Bose–Bose mixture on the dimerized chain at filling 1 + 1

Each site of the infinite dimerized chain (odd and even bonds alternate) holds any number of bosons a and b, with n = n_a + n_b. A site has 1 odd bond and 1 even bond.
H = −Σ_odd K_ij − 2 Σ_even K_ij + Σ u_i, with K_ij = a_i†a_j + b_i†b_j + h.c. and u = 6n_a(n_a − 1) + 6n_b(n_b − 1) + 24n_a n_b.
Bound e, the lowest energy per site at mean density ⟨n_a⟩ = 1 and ⟨n_b⟩ = 1.

Bounds and percentage ranges are rounded outwards (lower ends down, upper ends up). Gaps and other percentages come from the printed numbers.

Anderson's bound writes H as a sum of overlapping cluster Hamiltonians h, each at least its lowest level. A chemical potential handles the density: replacing u by v = u − 13n shifts e by −26. Each h conserves N = Σ n, so small N can be diagonalized (levels at or near the minimum are rounded down, to certified floors). For the tail of large N, h is bounded by a sum of one-site floors, since ±K_ij ≤ n_i + n_j, and minimizing over the composition gives u ≥ 6n² − 6n.
An odd bond has h = −K₁₂ + (1/3)(v₁ + v₂). On |ab, ab⟩, |a², b²⟩, |ab², a⟩, |a²b, b⟩, |a²b², 0⟩ (symmetrized) it is [−4/3, 0, −2, −2, 0; 0, −28/3, −√2, −√2, 0; −2, −√2, 8/3, 0, −√2; −2, −√2, 0, 8/3, −√2; 0, 0, −√2, −√2, 68/3]. For N = 0…4 the lowest levels, with their (N_a, N_b), are 0, −5.333 (1, 0), −9.495 (2, 0), −11.292 (3, 0), −11.3899 (4, 0). For whole n the floor is 2n² − (22/3)n ≥ 3n − 13 on each end, so h ≥ 3N − 26, which is at least −11 from N = 5 on.
An even bond has 2 times the h of an odd bond.
So e ≥ 26 + 1/2 × (−11.3899) + 1/2 × (−22.7798) ≥ 8.915.

Trial states bound e from above. The best Gutzwiller product of one-site states that was found without phase separation has probabilities P(0), P(1), … ≈ 0.001, 0.078, 0.843, 0.077, 0.001, <0.001, … with |⟨a⟩| = 0.44 and |⟨b⟩| = 0.44. From its unrounded amplitudes, on-site energy 13.0381 and hopping −1.183 give e ≤ 11.856. Products of clusters of 2 sites, holding all the even bonds, give 10.385. Matrix-product states of bond dimension 2, 4 and 8 give 10.406, 9.996 and 9.993. Separating the species, each at density 2, in a matrix-product state, gives 1/2 × 9.797 + 1/2 × 9.797, or e ≤ 9.797.

In the table, a cluster's bonds first have equal weights within a class, each with its share of its ends. Then each u, n_a, n_b and bond gets its own weight. The chemical potential is optimized for every entry. Sectors up to the listed N are certified one by one, on symmetric states, which hold the lowest level by Perron–Frobenius. A star is all the bonds at one site. Gaps from the reweighted bounds to 9.797 are relative to T = 3.94, the size of the hopping energy in the phase-separated state.
clusters | sites | N ≤ | states in the largest sector | e ≥ (equal) | e ≥ (reweighted) | gap | seconds
bonds | 2, 2 | 18 | 50 | 8.915 | 8.915 | 22% | 1
stars | 3 | 19 | 3630 | 9.387 | 9.463 | 8.5% | 17
4 consecutive sites | 4, 4 | 14 | 7200 | 9.520 | 9.601 | 5.0% | 28

Once averaged over the lattice's symmetries, a state has the same ⟨n⟩, ⟨u⟩ and ⟨K⟩ throughout each class, and reweighting exploits that. The optimum of the equally weighted 4 consecutive sites has these uncertified averages:
part | averages | its best share of the class's u or K
α: 2 sites of degree 1 | ⟨n⟩ = 2.00, ⟨u⟩ = 13.31 | 0.03
β: 2 sites of degree 2 | ⟨n⟩ = 2.00, ⟨u⟩ = 14.01 | 0.41
2 odd bonds α–β | ⟨K⟩ = 2.69 | 0.44
1 even bond β–β | ⟨K⟩ = 2.92 | 0.44
γ: 2 sites of degree 1 | ⟨n⟩ = 2.00, ⟨u⟩ = 13.64 | 0.11
δ: 2 sites of degree 2 | ⟨n⟩ = 2.00, ⟨u⟩ = 13.72 | 0.45
2 even bonds γ–δ | ⟨K⟩ = 2.99 | 0.56
1 odd bond δ–δ | ⟨K⟩ = 2.20 | 0.56
After reweighting, ⟨u⟩ = 13.83 on sites, ⟨K⟩ = 2.55 on odd bonds and ⟨K⟩ = 2.95 on even bonds. Leaving the weights of n, of u or of the bonds unoptimized gives 9.544, 9.533 or 9.552. With all weights free, also making equivalent sites agree on every P(n) up to n = 5 adds nothing visible. Thus 9.601 ≤ e ≤ 9.797, and the Gutzwiller bound is too high by 52% to 58% of T.

With the hopping scaled by s, using reweighted bonds:
s | e ≥ | Gutzwiller e ≤
1/4 | 11.729 | 12.001
1/2 | 11.020 | 12.001
3/4 | 10.043 | 12.001
5/4 | 7.697 | 11.455
3/2 | 6.422 | 10.893
2 | 3.766 | 9.448
As e is concave in s, the true hopping energy at s = 1 is at least (3.766 − 9.797)/1 = −6.031 and at most (9.797 − 11.729)/0.75 = −2.576.